Handy–Bessis bounds for the potential −2/r + 0.25r⁴ + 0.25r⁶ (four dimensions, ℓ = 2)

A particle in four dimensions has H = p² + V(r), with V = −2/r + 0.25r⁴ + 0.25r⁶ and ħ = 2m = 1. Its angular momentum is ℓ = 2. Bound the lowest level of this sector, E₀.

Bounds, including derived ones, are rounded outwards (lower ones down, upper ones up). Widths come from the printed numbers.

The reduced radial function u obeys −u″ + Uu = Eu, with U = 8.75r⁻² − 2r⁻¹ + 0.25r⁴ + 0.25r⁶, and vanishes at the origin like r^(7/2). The lowest state has no node, so μₜ = ∫rᵗ Gu dr, with G = r^(7/2), are the moments of a positive measure. For a test function Gh, (H − E)Gh = GR with
  R = −h″ − 7r⁻¹h′ + (0.25r⁶ + 0.25r⁴ − 2r⁻¹ − E)h.
At E = E₀, ∫GRu dr = 0. Taking h = rᵗ gives
  0.25μₜ₊₆ + 0.25μₜ₊₄ − Eμₜ − 2μₜ₋₁ − t(t + 6)μₜ₋₂ = 0
With μ₀ = 1, in terms of E, μ₁, μ₋₁, μ₂, μ₃, μ₄ and μ₅,
  μ₆ = 4E + 8μ₋₁ − μ₄
  μ₇ = 8 + 4Eμ₁ + 28μ₋₁ − μ₅
  μ₈ = 64 − 4E + 8μ₁ − 8μ₋₁ + 4Eμ₂ + μ₄
  μ₉ = −8 + 108μ₁ − 4Eμ₁ − 28μ₋₁ + 8μ₂ + 4Eμ₃ + μ₅

Their Hankel matrix must be positive, also when weighted by r⁻¹. For instance,
  μ₄μ₆ − μ₅² = 4Eμ₄ − μ₄² + 8μ₄μ₋₁ − μ₅² ≥ 0
  μ₅μ₇ − μ₆² = −16E² + 8Eμ₄ + 8μ₅ − 64Eμ₋₁ + 4Eμ₁μ₅ − μ₄² + 16μ₄μ₋₁ − μ₅² + 28μ₅μ₋₁ − 64μ₋₁² ≥ 0
Where that fails, some h has R > 0, which the integral above forbids at E₀. At E = 8,
  h = r² − 4.2r + 4.56
  h′ = 2r − 4.2
  h″ = 2
  R = 0.25r⁸ − 1.05r⁷ + 1.39r⁶ − 1.05r⁵ + 1.14r⁴ − 8r² + 31.6r − 44.08 + 20.28r⁻¹
R is positive for r > 0, with minimum 0.37 at r ≈ 1.10. As h > 0 too, the local energy E + R/h exceeds E, and E₀ > 8 (Barta).
At E = 14,
  h = r⁴ − 6r³ + 10r² + 0.7r − 9.41
  h′ = 4r³ − 18r² + 20r + 0.7
  h″ = 12r² − 36r + 20
  R = 0.25r¹⁰ − 1.5r⁹ + 2.75r⁸ − 1.325r⁷ + 0.1475r⁶ + 0.175r⁵ − 16.3525r⁴ + 82r³ − 168r² + 132.2r − 29.66 + 13.92r⁻¹
R is positive for r > 0, with minimum 0.058 at r ≈ 1.71. Here h changes sign at r ≈ 2.01. Kept only where h < 0, so that hR < 0, the test function is a trial state of energy below E, so E₀ < 14.
The table has the best bounds found as more moments are used, each with an exactly checked h. Diagonalization guides the search for E. The interval's width is relative to the first excitation energy in this sector, E₁ − E₀ ≈ 11.4.

moments up to | matrix size | E₀ | width | seconds
r⁶ | 4 | none | — | 0.02
r⁸ | 5 | ≥ 8.5 | — | 0.03
r¹⁰ | 6 | [9.7, 13.0] | 0.29 | 0.04
r¹² | 7 | [10.54, 10.98] | 0.039 | 0.05
r¹⁴ | 8 | [10.698, 10.779] | 0.0071 | 0.06
r¹⁶ | 9 | [10.737, 10.754] | 0.0015 | 0.07
r²⁰ | 11 | [10.74334, 10.7441] | 6.7×10⁻⁵ | 0.1
r²⁴ | 13 | [10.7435132, 10.743542] | 2.5×10⁻⁶ | 0.2
r²⁸ | 15 | [10.7435179, 10.7435191] | 1.1×10⁻⁷ | 0.3

With moments up to r¹²: without the matrix weighted by r⁻¹, only E₀ ≥ 7.1 is found. Any positive factor may multiply both the measure and the test function, which changes the recursion. With moments up to r¹², and factors scaled to the diagonalized state's size:

factor | E₀ | width
exp(−r) | [10.64, 11.11] | 0.041
exp(−3r) | [10.46, 10.97] | 0.045
exp(−8r) | [10.2, 13.3] | 0.27
exp(−0.5r²) | [10.65, 10.80] | 0.013
exp(−r²) | [10.716, 10.82] | 0.0091
exp(−3r²) | [−4.8, 13.1] | 1.6

With the factor exp(−r²),
  R = −h″ + (4r − 7r⁻¹)h′ + (0.25r⁶ + 0.25r⁴ − 4r² + 16 − 2r⁻¹ − E)h
  0.25μₜ₊₆ + 0.25μₜ₊₄ − 4μₜ₊₂ + [4(t + 4) − E]μₜ − 2μₜ₋₁ − t(t + 6)μₜ₋₂ = 0
At E = 10.4,
  h = r⁴ − 6r³ + 12r² − 10r + 5.6
  h′ = 4r³ − 18r² + 24r − 10
  h″ = 12r² − 36r + 24
  R = 0.25r¹⁰ − 1.5r⁹ + 3.25r⁸ − 4r⁷ + 0.4r⁶ + 21.5r⁵ − 25r⁴ − 67.6r³ + 112.8r² + 42r − 140.64 + 58.8r⁻¹
R is positive for r > 0, with minimum 0.078 at r ≈ 0.901. Also h > 0, so E₀ > 10.4.
At E = 10.84,
  h = r⁶ − 10r⁵ + 38r⁴ − 69r³ + 65.7r² − 32.8r − 1.64
  h′ = 6r⁵ − 50r⁴ + 152r³ − 207r² + 131.4r − 32.8
  h″ = 30r⁴ − 200r³ + 456r² − 414r + 131.4
  R = 0.25r¹² − 2.5r¹¹ + 9.75r¹⁰ − 19.75r⁹ + 21.925r⁸ + 14.55r⁷ − 106.825r⁶ + 14.2r⁵ + 488.87r⁴ − 578.84r³ − 510.828r² + 1431.152r − 994.0624 + 232.88r⁻¹
R is positive for r > 0, with minimum 0.062 at r ≈ 1.28. Here h changes sign at r ≈ 2.42, so E₀ < 10.84.

moments up to | E₀ with this factor | width | seconds
r⁶ | none | — | 0.02
r⁸ | [9.3, 11.4] | 0.18 | 0.03
r¹⁰ | [10.52, 11.02] | 0.044 | 0.04
r¹² | [10.716, 10.82] | 0.0091 | 0.05
r¹⁴ | [10.728, 10.7462] | 0.0016 | 0.06
r¹⁶ | [10.7428, 10.7462] | 3.0×10⁻⁴ | 0.07
r²⁰ | [10.74344, 10.743555] | 1.0×10⁻⁵ | 0.1
r²⁴ | [10.7435149, 10.7435188] | 3.4×10⁻⁷ | 0.2
r²⁸ | [10.7435180, 10.7435183] | 2.6×10⁻⁸ | 0.2

Let E* be the lowest level for ℓ = 3. With test functions r^(9/2) exp(−r²) h,
  R = −h″ + (4r − 9r⁻¹)h′ + (0.25r⁶ + 0.25r⁴ − 4r² + 20 − 2r⁻¹ − E)h
  0.25μₜ₊₆ + 0.25μₜ₊₄ − 4μₜ₊₂ + [4(t + 5) − E]μₜ − 2μₜ₋₁ − t(t + 8)μₜ₋₂ = 0
  μ₆ = −80 + 4E + 8μ₋₁ + 16μ₂ − μ₄
  μ₇ = 8 − 96μ₁ + 4Eμ₁ + 36μ₋₁ + 16μ₃ − μ₅
  μ₈ = 160 − 4E + 8μ₁ − 8μ₋₁ − 128μ₂ + 4Eμ₂ + 17μ₄
At E = 15.1,
  h = r⁴ − 6r³ + 12r² − 10.35r + 5.9
  h′ = 4r³ − 18r² + 24r − 10.35
  h″ = 12r² − 36r + 24
  R = 0.25r¹⁰ − 1.5r⁹ + 3.25r⁸ − 4.0875r⁷ + 0.475r⁶ + 21.4125r⁵ − 25.625r⁴ − 62r³ + 95.2r² + 81.885r − 190.39 + 81.35r⁻¹
R is positive for r > 0, with minimum 0.061 at r ≈ 1.59. Also h > 0, so E* > 15.1.
At E = 16,
  h = r² − 2r − 0.6
  h′ = 2r − 2
  h″ = 2
  R = 0.25r⁸ − 0.5r⁷ + 0.1r⁶ − 0.5r⁵ − 4.15r⁴ + 8r³ + 14.4r² − 18r − 18.4 + 19.2r⁻¹
R is positive for r > 0, with minimum 0.18 at r ≈ 1.11. Here h changes sign at r ≈ 2.26, so E* < 16.
Moments up to r²⁸ put E* in [15.2964118, 15.2964121], and E* − E₀ in [4.5528935, 4.5528941].